First hole band in a continuum model of twisted bilayer MoSe₂ at 4.5°

Take a moiré period of 4.2 nm and a mass of 0.6 mₑ, rounded so that a wave p = (h, j), in reciprocal vectors 60° apart, costs 189|p|² = 189(h² + hj + j²) meV. Summing over g = (1, 0), (−1, 1), (0, −1), and with illustrative couplings, one valley's holes see −10 Σ cos(g·r + 108°) in layer 1 and −10 Σ cos(g·r − 108°) in layer 2. Tunnelling out of layer 2 multiplies by −18 Σ exp(iq·r), over q = (−1/3, −1/3), (2/3, −1/3), (−1/3, 2/3). Bloch vector k has p = k + G + K in layer 1 and k + G − K in layer 2, with K = (1/3, 1/3). G is any reciprocal vector. With bands E₁(k) ≤ E₂(k) ≤ …, bound the first one's width W and the gap Δ = min E₂ − max E₁, and test whether the band is topological.

Bounds not marked as approximate are rounded outwards (lower ones down, upper ones up), scaled squared distances up and margins down. Percentages and bounds on W and Δ come from the printed numbers.

The potential is at least −29.4 and the tunnelling at most 54 in norm, so H ≥ 189|p|² − 83.4. Using that on the waves beyond a cutoff, in the Schur complement, gives a lower matrix to set against Ritz's. At Γ and ±K, combine each wave with its turns by 120°, which takes (1, 0) to (−1, 1), and by 240°, weighted by 1, ωᵐ and ω²ᵐ, with ω = exp(2πi/3). H conserves this rotation index m, and the waves with |p|² ≤ 1/3 give these small matrices:

k | m | layer: diagonal entry | size of coupling | lowest level ≤ | with more waves
Γ | 0 | 1: 63 − 10 cos 108° ≈ 66.09; 2: 63 − 10 cos 108° ≈ 66.09 | 36 | 30.1 | [28.9, 29.0]
Γ | 1 | 1: 63 − 10 cos 228° ≈ 69.69; 2: 63 − 10 cos 228° ≈ 69.69 | 18 | 51.7 | [48.5, 48.6]
Γ | 2 | 1: 63 − 10 cos 348° ≈ 53.22; 2: 63 − 10 cos 348° ≈ 53.22 | 18 | 35.3 | [34.8, 34.9]
K | 0 | 1: 63 − 10 cos 108° ≈ 66.09; 2: 0 | 18√3 | −12.3 | [−13.2, −13.1]
K | 1 | 1: 63 − 10 cos 348° ≈ 53.22 | – | 53.3 | [48.3, 48.4]
K | 2 | 1: 63 − 10 cos 228° ≈ 69.69 | – | 69.7 | [63.7, 63.8]

Inversion with the layers swapped gives −K the levels of K, with the same m. In the whole zone |k| ≤ 1/√3, and one lower matrix serves for all levels below 50 if the omitted waves lie higher:

waves | omitted waves at least | upper − lower for E₁ and E₂ at the corners
24 | 189(√(13/3) − 1/√3)² − 83.4 ≈ 344 | up to about 0.053
42 | 189(√(19/3) − 1/√3)² − 83.4 ≈ 627 | up to about 0.00026

The symmetry k → −k, the rotations and a mirror with complex conjugation leave 1/12 of the zone, a triangle with corners Γ = (0, 0), M = (1/2, 0) and K = (1/3, 1/3). Cut it into cells, and let μ ≤ E₁ be the lower matrix's least eigenvalue. For any point c, μ − 189|k − c|² is concave in k, so its least value at the corners bounds the whole cell. With rounded entries, four triangles give E₁ ≥ −13.8:

corners | μ there | c | 189 × squared distance to c | least difference
Γ, M, (1/6, 1/6) | 28.9, −7.5, −0.9 | (0.4, 0.05) | 34.5, 1.5, 7.8 | −9.0
(1/6, 1/6), (1/3, 1/12), K | −0.9, −5.8, −13.2 | (0.33, 0.29) | 11.8, 8.0, 0.4 | −13.8
(1/3, 1/12), (5/12, 1/6), K | −5.8, −10.7, −13.2 | (0.33, 0.29) | 8.0, 2.3, 0.4 | −13.8
(1/3, 1/12), M, (5/12, 1/6) | −5.8, −7.5, −10.7 | (0.42, 0.15) | 3.4, 3.2, 0.1 | −10.8

From above, freeze each cell's lowest state at its centre. Its energy is convex in k, so the corners prove E₁ ≤ 33.9:

corners | frozen state's energy there
Γ, (1/4, 0), (1/12, 1/12) | 33.9, 5.2, 15.2
(1/12, 1/12), (1/4, 0), (1/6, 1/6) | 14.6, 6.0, 0.4
(1/6, 1/6), M, K | 0.3, −2.0, −10.9
(1/4, 0), M, (1/6, 1/6) | 4.5, −5.8, 2.6

E₂ is bounded from below like E₁, after adding to the lower matrix a large multiple of the projector on the centre's lowest state, which has rank one. Conversely, E₁ ≤ −13.124 at K, E₁ ≥ 28.999 at Γ and E₂ ≤ 23.640 at M, so Δ ≤ −5.359 and W ≥ 42.123. The slack is the distance to that, as a share of it. Now bisect the worst cell repeatedly, each half keeping its parent's bound if that is better. Here the corner values and distances aren't rounded.

triangles, at most | min E₁ ≥ | max E₁ ≤ | min E₂ ≥ | W ≤ | slack | time
4 | −13.6 | 33.9 | 19.7 | 47.5 | 13% | 0.1 s
16 | −13.129 | 29.011 | 23.605 | 42.140 | 0.040% | 0.4 s

So 42.123 ≤ W ≤ 42.140 and −5.406 ≤ Δ ≤ −5.359 meV. The bands overlap in energy, so these bounds don't show that band 1 is separate, or decide its Chern number.

As the bias (half of which is added to layer 1, and half taken from the last layer) varies from its 0 meV, these are the lowest state's m and the least margin by which it lies below the next:

bias | Γ | K | −K
0 | 0, by 5.8 | 0, by 61 | 0, by 61
5 | 0, by 5.7 | 0, by 65 | 0, by 57
15 | 0, by 4.9 | 0, by 74 | 0, by 49
40 | 0, by 1.5 | 0, by 95 | 0, by 31
80 | 2, by 3.0 | 0, by 130 | 0, by 10

So bands 1 and 2 touch at Γ between 40 and 80.